Three-photon Rabi model with a Kerr term: can a converged truncation be trusted?

A doublet (σz = ±1, σ₊ = σ₋† = |↑⟩⟨↓|) couples to an untruncated oscillator a. In units of a's quantum,
H = a†a + 2.5σz + 0.00375a†²a² + 0.05(a³ + a†³)(σ₊ + σ₋).
Among the states that H connects to |0,↓⟩ (no quanta), the lowest level seems to settle when a few are kept. Is that plateau the sector's ground energy?

Bounds are rounded outwards (lower ones down, upper ones up). Gaps and percentages come from the printed numbers, and the percentage for the plateau is rounded up.

a³σ₊ annihilates |0,↓⟩, and a†³σ₊ and a†³σ₋ alternately generate |0,↓⟩, |3,↑⟩, |6,↓⟩, |9,↑⟩, |12,↓⟩, …. In this chain d(n) = ⟨n|H|n⟩ and β(n) = ⟨n−1|H|n⟩², counting sites from 0.
|6j,↓⟩: d(2j) = 6j − 2.5 + 0.00375(6j)(6j−1) = 0.135j² + 5.9775j − 2.5, β(2j) = 0.0025(6j)(6j−1)(6j−2).
|6j+3,↑⟩: d(2j+1) = (6j+3) + 2.5 + 0.00375(6j+3)(6j+2) = 0.135j² + 6.1125j + 5.5225, β(2j+1) = 0.0025(6j+3)(6j+2)(6j+1).
Thus d = −2.5, 5.5225, 3.6125, 11.77, 9.995, 18.2875, 16.6475, 25.075, … and β = 0, 0.015, 0.3, 1.26, 3.3, 6.825, 12.24, 19.95, ….

Cut after sites 1, 2, 3, 4, 6 and 8, the chain gives the upper bounds −2.50186930, −2.50188080, −2.50188097, −2.50188097, −2.50188097 and −2.50188097.

Further along, a flat wave of alternating sign has about this energy:
n | (d(n) + d(n+1))/2 | β(n+1) | β(n+2) | mean d minus both √β
2 | 7.69125 | 1.26 | 3.3 | 4.75
4 | 14.14125 | 6.825 | 12.24 | 8.03
10 | 35.11125 | 81.84 | 107.1 | 15.7
20 | 75.46125 | 595.665 | 686.4 | 24.9
40 | 176.41125 | 4539.315 | 4882.5 | 39.2
100 | 641.26125 | 68858.265 | 70930.8 | 113
200 | 1956.01125 | 545416.515 | 553611.3 | 473
400 | 6610.51125 | 4341633.015 | 4374222.3 | 2435

For any weight q > 0, a link can lower the energy by at most qψ(n)² + (β/q)ψ(n−1)², by a completed square. So H ≥ diag R, with R(n) = d(n) − q(n) − β(n+1)/q(n+1) and q(0) = 0. The weights q(2j) = 0.0025(6j)(6j−1) and q(2j+1) = 0.0025(6j+3)(6j+2) give
R(2j) = 0.135j² + 5.9775j − 2.5 − 0.0025(6j)(6j−1) − (6j+1) = 0.045j² − 0.0075j − 3.5,
R(2j+1) = 0.135j² + 6.1125j + 5.5225 − 0.0025(6j+3)(6j+2) − (6j+4) = 0.045j² + 0.0375j + 1.5075.
So the lowest energy is E ≥ R(0) = −3.5.

Now keep up to 10 sites exact. Beyond site 9, R(n) ≥ R(10) = −2.4125 ≥ x = −2.5019, so there the pivots of H − x, eliminated inwards by p(n) = d(n) − x − β(n+1)/p(n+1), are at least q(n). From q(10) = 2.175, rounding down:
p(9): 34.6344 − 60.9/2.175 → 6.6344
p(8): 26.0719 − 43.875/6.6344 → 19.45864
p(7): 27.5769 − 30.36/19.45864 → 26.01666
p(6): 19.1494 − 19.95/26.01666 → 18.38258
p(5): 20.7894 − 12.24/18.38258 → 20.12355
p(4): 12.4969 − 6.825/20.12355 → 12.15774
p(3): 14.2719 − 3.3/12.15774 → 14.00046
p(2): 6.1144 − 1.26/14.00046 → 6.0244
p(1): 8.0244 − 0.3/6.0244 → 7.9746
p(0): 0.0019 − 0.015/7.9746 → 0.00001
All are positive, so E ≥ −2.5019. Each row below is a separate certificate, whose pivots keep more digits than the worked ones. With S = d(0) − E ≈ 0.00188:
last site kept | lower (pivots) | upper (chain cut there) | gap/S | time
1 | −3.47 (tail) | −2.50 | 516 | 7 ms
2 | −3.43 | −2.50 | 495 | 6 ms
4 | −3.23 | −2.50 | 388 | 7 ms
5 | −3.12 (tail) | −2.50 | 330 | 6 ms
7 | −2.81 (tail) | −2.50 | 165 | 6 ms
9 | −2.5018809761 | −2.5018809760 | 5.3e-8 | 7 ms
(tail): set by the least R further out.

So the plateau is the lowest level, to within 0.0004% of S. The last trial state peaks on site 0, |0,↓⟩, with ⟨a†a⟩ ≈ 7.19e-4 and ⟨σz⟩ ≈ −1.000 (uncertified). The first bound is short by 53091% of S.